Blume–Emery–Griffiths model on the honeycomb lattice, with J₁, J₂, J₄, K₁, h and D

The infinite honeycomb lattice consists of the integer points (x, y) with x − y not divisible by 3, with metric R² = x² + xy + y². Each site has a spin S = 0 or ±1, and H = Σ J SᵢSⱼ + Σ K Sᵢ²Sⱼ² + Σ D Sᵢ² − Σ h Sᵢ, counting each pair once, with couplings labelled by symmetry class.

class | R² | example | pairs per site
1 | 1 | (1,0) to (0,1) | 3/2
2 | 3 | (2,0) to (0,1) | 3
4 | 7 | (−2,0) to (0,1) | 3

Bound the ground-state energy per site, E₀, for (J₁, J₂, J₄, K₁, h, D) = (4, 1, 1, 1, 26, 1), (10, −2, −5, 6, 21, 8) and (8, 3, −1, −3, 23, 4).

With spatial averages M = ⟨S⟩, Q = ⟨S²⟩, C = ⟨SᵢSⱼ⟩ and X = ⟨Sᵢ²Sⱼ²⟩, the energy per site is E = (3/2)J₁C₁ + 3J₂C₂ + 3J₄C₄ + (3/2)K₁X₁ − hM + DQ. An inequality that holds in every state of a small cluster can be averaged over all the cluster's symmetry images. That makes it a linear constraint on these moments in any configuration, periodic or not. Below, a, b, c, … are the values on a cluster's sites, in order, and brackets give the classes of their pairs. Each step adds a constraint that the last optimum violates, and minimizes E again. The steps were picked from a wider search, with the final certificate known.

For (4, 1, 1, 1, 26, 1), E = −26M + Q + 6C₁ + 3C₂ + 3C₄ + (3/2)X₁. Term by term, E ≥ −38 at the moments (M, Q, C₁, C₂, C₄, X₁) = (1, 0, −1, −1, −1, 0).
On the site a (1,0), the integer N = a has ⟨N⟩ = M and ⟨N²⟩ = Q, so N(N−1) ≥ 0 gives L₁ = −M + Q ≥ 0. It was −1 at the last optimum; now linear programming gives E ≥ −37 at (1, 1, −1, −1, −1, 0).
On (1,0), (0,1) [in class 1], (a+b−1)(a+b−2) ≥ 0 gives L₂ = 1 − 3M + Q + C₁ ≥ 0. It was −2; now E ≥ −25 at (1, 1, 1, −1, −1, 0).
On (2,0), (0,1) [in class 2], (a+b−1)(a+b−2) ≥ 0 gives L₃ = 1 − 3M + Q + C₂ ≥ 0. It was −2; now E ≥ −59/3 at (1/3, 1, −1, −1, −1, 0).
On the sites of L₂, (a+b)(a+b−1) ≥ 0 gives L₄ = −M + Q + C₁ ≥ 0. It was −1/3; now E ≥ −39/2 at (1/2, 1, −1/2, −1/2, −1, 0).
On (−2,0), (0,1) [in class 4], (a+b−1)(a+b−2) ≥ 0 gives L₅ = 1 − 3M + Q + C₄ ≥ 0. It was −1/2; now E ≥ −18 at (1/2, 1, −1/2, −1/2, −1/2, 0).
On the sites of L₅, −a − b + ab ≥ −1 in all 3² states, so L₆ = 1 − 2M + C₄ ≥ 0. It was −1/2; now E ≥ −33/2 at (1/2, 1, −1/2, −1/2, 0, 0).
On the sites of L₂, −a² − b² + a²b² ≥ −1 in all 3² states, so L₇ = 1 − 2Q + X₁ ≥ 0. It was −1; now E ≥ −15 at (1/2, 1, −1/2, −1/2, 0, 1).
On the sites of L₂, −a − b + a² + b² + ab − a²b² ≥ 0 in all 3² states, so L₈ = −2M + 2Q + C₁ − X₁ ≥ 0. It was −1/2; now E ≥ −25/2 at (1/2, 1/2, 0, 0, 0, 0).
On the parallelogram a (1,0), b (2,0), c (−1,1), d (0,1) [ab, ad, cd in class 1; ac, bd in 2; bc in 4], N = a+b+c+d has ⟨N⟩ = 4M and ⟨N²⟩ = 4Q + 6C₁ + 4C₂ + 2C₄, so (N−2)(N−3) ≥ 0 gives L₉ = 3 − 10M + 2Q + 3C₁ + 2C₂ + C₄ ≥ 0. It was −1; now E ≥ −12 at (3/4, 3/4, 1/2, 1/2, 1/2, 1/2).
The certificate is E + 12 = L₂ + 2L₃ + (5/2)L₆ + 5L₇ + (7/2)L₈ + (1/2)L₉, in which no term is negative. From above, a search of periodic cells suggests S = 0 at (0,1), (2,1); otherwise S = +1, with periods (2,2), (−2,4) (8-site 2×2 cell). Per cell SᵢSⱼ sums to 6 over 12, 12 over 24 and 12 over 24 pairs, which matches the optimum, so E₀ = −12.
Relative to the ordering energy (a uniformly random configuration’s energy minus this one’s), 4/3 + 12 = 40/3, the gap went 195%, 188%, 98%, 58%, 56%, 45%, 34%, 23%, 3.8%, 0, and dropping one constraint reopens it to 7.5% (L₃), 2.3% (L₆), 15% (L₇), 3.8% (L₈) or 3.8% (L₉). Dropping just L₂ costs nothing. For general couplings the multipliers are 3K₁ + D − 3J₂ on L₂, (h − 3J₁ − 6J₄ − 3K₁ − D)/2 on L₃, (6J₄ + h − 3J₁ − 6J₂ − 3K₁ − D)/4 on L₆, (3h − 3J₁ − 6J₂ − 18J₄ − 15K₁ − 7D)/4 on L₇, (3h − 3J₁ − 6J₂ − 18J₄ − 21K₁ − 7D)/4 on L₈ and (3J₁ + 6J₂ + 6J₄ + 3K₁ − h + D)/4 on L₉. Varying h alone, the proof holds for 22 ≤ h ≤ 28. Below 22 the structure is beaten by S = +1 where x − y ≡ 1 mod 3; otherwise S = 0 (2-site cell), with moments (1/2, 1/2, 0, 1/2, 0, 0). Above 28 it is beaten by S = +1 everywhere, with moments (1, 1, 1, 1, 1, 1).

For (10, −2, −5, 6, 21, 8), E = −21M + 8Q + 15C₁ − 6C₂ − 15C₄ + 9X₁. With L₁ to L₉, E ≥ −55/2 at (1/2, 1/2, 0, 1, 1, 0).
On (0,−1), (1,0), (2,0) [bc in 1; ab in 2; ac in 4], (b+c−a)(b+c−a−1) ≥ 0 gives L₁₀ = −M + 3Q + 2C₁ − 2C₂ − 2C₄ ≥ 0. It was −3; now E ≥ −167/10 at (3/10, 1/2, −1/5, −3/5, 1, 0).
On a (0,−1), b (1,0), c (2,0), d (−1,1) [bc in 1; ab, ad, bd in 2; ac, cd in 4], N = b+2c−a−d has ⟨N⟩ = M and ⟨N²⟩ = 7Q + 4C₁ − 2C₂ − 8C₄, so N(N−1) ≥ 0 gives L₁₁ = −M + 7Q + 4C₁ − 2C₂ − 8C₄ ≥ 0. It was −22/5; now E ≥ −169/14 at (1/2, 1/2, 1/14, 3/14, 5/14, 0).
On the centred triangle a (1,−1), b (1,0), c (2,0), d (0,1) [ab, bc, bd in 1; ac, ad, cd in 2], N = a+b+c+d has ⟨N⟩ = 4M and ⟨N²⟩ = 4Q + 6C₁ + 6C₂, so (N−2)(N−3) ≥ 0 gives L₁₂ = 3 − 10M + 2Q + 3C₁ + 3C₂ ≥ 0. It was −1/7; now E ≥ −119/10 at (1/2, 1/2, 1/10, 7/30, 11/30, 0).
On the sites of L₁₀, 2a² − 2ab − 2ac + bc + b²c² ≥ 0 in all 3³ states, so L₁₃ = 2Q + C₁ − 2C₂ − 2C₄ + X₁ ≥ 0. It was −1/10; now E ≥ −35/3 at (2/3, 2/3, 1/3, 4/9, 5/9, 1/3).
The certificate is E + 35/3 = (7/6)L₁ + (20/3)L₇ + (5/2)L₁₀ + (2/3)L₁₁ + (5/3)L₁₂ + (7/3)L₁₃. Take S = 0 where x − y ≡ 1, 5 mod 9; otherwise S = +1 (6-site cell). Per cell SᵢSⱼ sums to 3 over 9, 8 over 18 and 10 over 18 pairs, which matches the optimum, so E₀ = −35/3.
Relative to the ordering energy, 28/3 + 35/3 = 21, the gap went 75%, 24%, 1.9%, 1.1%, 0, and dropping one constraint reopens it to 28% (L₇), 0.63% (L₁₀), 13% (L₁₁), 0.99% (L₁₂) or 1.1% (L₁₃). Dropping just L₁ costs nothing. The simpler choice of S = +1 everywhere has moments (1, 1, 1, 1, 1, 1), so the certificate's nonzero term is L₁₂ = 1, and it lies (5/3)·1 = 5/3 above the lower bound.

For (8, 3, −1, −3, 23, 4), E = −23M + 4Q + 12C₁ + 9C₂ − 3C₄ − (9/2)X₁. With L₁ to L₁₃, E ≥ −1689/80 at (−1/10, 1, −1, −1, 51/80, 1).
On the centred triangle a (1,−1), b (1,0), c (2,0), d (0,1), add these lines, whose means follow the arrows:
  −(a + b + c + d) → −4M
  2b² + a² + c² + d² → 5Q
  ab + bc + bd → 3C₁
  ac + ad + cd → 3C₂
  −(a²b² + b²c² + b²d²) → −3X₁
Over 3⁴ states the least sum is 0, so L₁₄ = −4M + 5Q + 3C₁ + 3C₂ − 3X₁ ≥ 0. It was −18/5; now E ≥ −231/16 at (1/2, 1, 0, 0, 13/16, 1).
On a (1,0), b (2,0), c (−1,1), d (0,1), e (2,1), f (0,2), g (1,2), add:
  −(b + g) − 4c − 5(a + f) − 6(d + e) → −28M
  6d² + 2(a² + c² + e² + f²) + b² + g² → 16Q
  4cd + 3(ad + df) + 2(be + eg) → 14C₁
  3(ac + cf) + 2(ae + af + bg + ef) − (bd + dg) → 12C₂
  −3(bc + cg) → −6C₄
  −(b²e² + e²g²) − 2(a²d² + c²d² + d²f²) → −8X₁
  2de − (ag + bf) → 0, in a further class 3, with R² = 4
Over 3⁷ states the least sum is −8, so L₁₅ = 4 − 14M + 8Q + 7C₁ + 6C₂ − 3C₄ − 4X₁ ≥ 0. It was −23/16; now E ≥ −13 at (1/2, 1, 0, 0, 1/3, 1).
The certificate is E + 13 = 4L₇ + 2L₈ + (1/6)L₁₂ + (5/6)L₁₄ + L₁₅ + (9/2)(1 − Q). Take S = −1 where 4x − y ≡ 1, 11 mod 12; otherwise S = +1 (8-site cell). Per cell SᵢSⱼ sums to 0 over 12, 0 over 24 and 8 over 24 pairs, which matches the optimum, so E₀ = −13.
Relative to the ordering energy, 2/3 + 13 = 41/3, the gap went 59%, 11%, 0, and dropping one constraint reopens it to 15% (L₇), 6.4% (L₈), 0.37% (L₁₂), 17% (L₁₄) or 11% (L₁₅). As C₄ = 1/3 + (1/3)L₇ + (1/3)L₈ + (2/9)L₁₂ + (4/9)L₁₄ − (1/3)L₁₅, any configuration within ε of E₀ has 1/3 − (1/3)ε ≤ C₄ ≤ 1/3 + (4/3)ε.

The searches whose results were kept took 0.7 s.